Choosing moments to bound the energy of a seven-site cluster with 12 bonds in the attractive Hubbard model

The seven sites have one orbital each, and the 12 bonds are 1–2–…–7, 1–7, 2–7, 3–6, 4–6, 4–7 and 5–7. The Hamiltonian is H = −t Σ hᵢⱼ + U Σ nᵢ↑nᵢ↓, where hᵢⱼ = Σσ (c†ᵢσ cⱼσ + h.c.) hops along a bond. Here t = −1 and U = −4, so energies are in units of |t|.

E₀ is the lowest energy of this finite lattice model with five electrons. Which of 10 families of constraints raise a lower bound on it most?

Bounds are rounded outwards (lower ones down, upper ones up). Unless stated otherwise, gaps and percentages come from the printed numbers.

The one-electron levels are −2.191, −1.348, −1 (twice), 0.555, 1.340 and 3.644, so five free electrons leave an open shell, with one in the two orbitals at −1, at a total of −8.08. With the interaction, the best determinant found gives E₀ ≤ −12.837, and a Lanczos vector of spin 1/2 over 735 determinants gives E₀ ≤ −13.352. Their difference, 0.515, serves as the correlation energy.

A ground state chosen with total Sᶻ = ½ makes the matrix ⟨A†B⟩ positive semidefinite for A, B in any list of operators, and has ⟨A†(Σnᵢ − 5)⟩ = ⟨A†(Sᶻ − ½)⟩ = 0, so the least ⟨H⟩ under these conditions is a lower bound. The first list has 1, cᵢσ, nᵢ, nᵢ↑nᵢ↓, cᵢ↑cᵢ↓, the spins Sᵢ and their adjoints. Operators that lead to an impossible sector are set to annihilate the state. Averaging over the symmetry (4↔6) leaves 223 unknown moments, and the bound is −16.078, which up to rounding is the free value plus U for two pairs. No state has the optimal moments found. They make site 7 empty, single and double with probabilities p₀ = 0.422, p₁ = 0.000 and p₂ = 0.578, for which Cauchy–Schwarz limits √(⟨h₁₇⟩² + ⟨h₂₇⟩² + ⟨h₄₇⟩² + ⟨h₅₇⟩² + ⟨h₆₇⟩²) to √(8p₁)(√p₀ + √p₂) = 0.00, yet they have √(1.234² + 0.625² + 0.494² + 1.102² + 0.494²) = 1.90.

At site 2 the equations of motion are
  [c₂↑, H] = c₁↑ + c₃↑ + c₇↑ − 4n₂↓c₂↑,
  [n₂↓c₂↑, H] = −4n₂↓c₂↑ + (n₂↓c₁↑ − S⁻₂c₁↓ + c†₁↓c₂↑c₂↓) + (n₂↓c₃↑ − S⁻₂c₃↓ + c†₃↓c₂↑c₂↓) + (n₂↓c₇↑ − S⁻₂c₇↓ + c†₇↓c₂↑c₂↓).
They suggest some of these 10 candidates, each taken together with adjoints, spin-rotated images and i ↔ j:
- Hubbard operators: nᵢ↓cᵢ↑ on the 7 sites
- bond hops: c†ᵢσ cⱼσ′ on the 12 bonds
- charge-dressed electrons: nᵢcⱼ↑ on the 12 bonds
- pair-dressed holes: c†ⱼ↓cᵢ↑cᵢ↓ on the 12 bonds
- exchange operators: Sᵢ·Sⱼ on the 12 bonds
- spin twists: Sᵢ×Sⱼ on the 12 bonds
- distant pair dressings: c†ₖ↓cᵢ↑cᵢ↓ on the 9 pairs i, k two bonds apart
- distant hops: c†ᵢσ cₖσ′ on the 9 pairs i, k two bonds apart
- two-site density matrices: ρ ⪰ 0 on the 12 bonds
- three-site density matrices: ρ ⪰ 0 on the 20 connected triples

Each round tries every candidate left. The table gives the share of the remaining gap that it closes, and the best is kept. A row ends when its family is kept. We stop after five rounds. Figures for sets whose bounds aren't printed use unrounded values.

candidate | round 1 | round 2 | round 3 | round 4 | round 5
Hubbard operators | 61% | 28% | 24% | 28%
bond hops | 65%
charge-dressed electrons | 0% | 28% | 20% | 9% | 18%
pair-dressed holes | 0% | 10% | 5% | 3% | 17%
exchange operators | 0% | 0.2% | 0% | 4% | 2%
spin twists | 0% | 1% | 0.3% | 6% | 4%
distant pair dressings | 0% | 0% | 0% | 0% | 8%
distant hops | 4% | 44%
two-site density matrices | 27% | 6% | 3% | 0% | 0%
three-site density matrices | 63% | 42% | 32%

round | added | moments | largest block | seconds for the kept set | E₀ ≥ | gap/correlation energy
1 | bond hops | 863 | 51 | 0.6 | −14.310 | 186%
2 | distant hops | 1325 | 79 | 2.4 | −13.886 | 104%
3 | three-site density matrices | 3076 | 79 | 16 | −13.716 | 71%
4 | Hubbard operators | 3076 | 79 | 17 | −13.613 | 51%
5 | charge-dressed electrons | 3252 | 79 | 16 | −13.566 | 42%

The distant hops work together with the bond hops: they raise the bound by 0.121 in round 1, but by 0.424 in round 2. Once the bond hops are in, the gain from three-site density matrices falls from 1.722 to 0.399. Leaving one family out of the final set multiplies its gap by 1.54 (bond hops), 1.39 (distant hops), 1.36 (three-site density matrices), 1.55 (Hubbard operators) and 1.22 (charge-dressed electrons).

Here are some uncertified moments of the optima found, beside the symmetry-averaged trial state's. Some spin correlations are left out.

moment | round 1 | round 2 | round 5 | trial state
⟨n₁⟩ | 0.493 | 0.487 | 0.393 | 0.343
⟨n₂⟩ | 0.663 | 0.594 | 0.554 | 0.505
⟨n₃⟩ | 0.666 | 0.583 | 0.575 | 0.506
⟨n₄⟩ | 0.751 | 0.809 | 0.800 | 0.877
⟨n₅⟩ | 0.598 | 0.654 | 0.716 | 0.609
⟨n₇⟩ | 1.077 | 1.064 | 1.163 | 1.282
⟨n₁↑n₁↓⟩ | 0.161 | 0.157 | 0.101 | 0.053
⟨n₂↑n₂↓⟩ | 0.221 | 0.187 | 0.154 | 0.116
⟨n₃↑n₃↓⟩ | 0.216 | 0.178 | 0.157 | 0.112
⟨n₄↑n₄↓⟩ | 0.289 | 0.304 | 0.293 | 0.338
⟨n₅↑n₅↓⟩ | 0.211 | 0.227 | 0.246 | 0.191
⟨n₇↑n₇↓⟩ | 0.408 | 0.403 | 0.426 | 0.464
⟨h₁₂⟩ | −0.471 | −0.445 | −0.333 | −0.294
⟨h₁₇⟩ | −0.717 | −0.745 | −0.725 | −0.788
⟨h₂₃⟩ | −0.901 | −0.807 | −0.809 | −0.786
⟨h₂₇⟩ | −0.751 | −0.621 | −0.683 | −0.661
⟨h₃₄⟩ | −0.735 | −0.648 | −0.646 | −0.607
⟨h₄₅⟩ | −0.431 | −0.454 | −0.465 | −0.429
⟨h₄₆⟩ | −0.213 | −0.339 | −0.315 | −0.445
⟨S₁·S₂⟩ | – | – | −0.007 | 0.001
⟨S₁·S₇⟩ | – | – | −0.033 | −0.031
⟨S₂·S₃⟩ | – | – | −0.039 | −0.033
⟨S₂·S₇⟩ | – | – | −0.026 | −0.027
⟨S₃·S₄⟩ | – | – | −0.025 | −0.025
⟨S₄·S₅⟩ | – | – | −0.015 | −0.016

With the multipliers checked in interval arithmetic, the families kept give −13.566 ≤ E₀ ≤ −13.352. For other values of U, here is the bracket with the first list and Hubbard operators, and the share of it that one more family closes. Families that would need 1800 moments or more in the original model are left out.

U | −8 | −2 | 1 | 2 | 4 | 8 | 16
E₀ ≤ | −20.343 | −10.379 | −7.370 | −6.895 | −6.385 | −5.908 | −5.584
E₀ ≥ | −21.747 | −10.963 | −7.566 | −7.386 | −7.192 | −7.033 | −6.926
bond hops | 26% | 43% | 33% | 34% | 36% | 35% | 33%
charge-dressed electrons | 43% | 46% | 28% | 27% | 31% | 36% | 41%
pair-dressed holes | 22% | 26% | 18% | 16% | 9% | 5% | 2%
exchange operators | 0% | 0% | 0% | 0% | 0% | 0% | 0%
spin twists | 0% | 0% | 0% | 0% | 0% | 0% | 0%
distant pair dressings | 10% | 12% | 6% | 4% | 3% | 2% | 1%
distant hops | 0% | 0% | <0.1% | 0% | 0% | 0% | 0%
two-site density matrices | 26% | 25% | 12% | 16% | 18% | 21% | 24%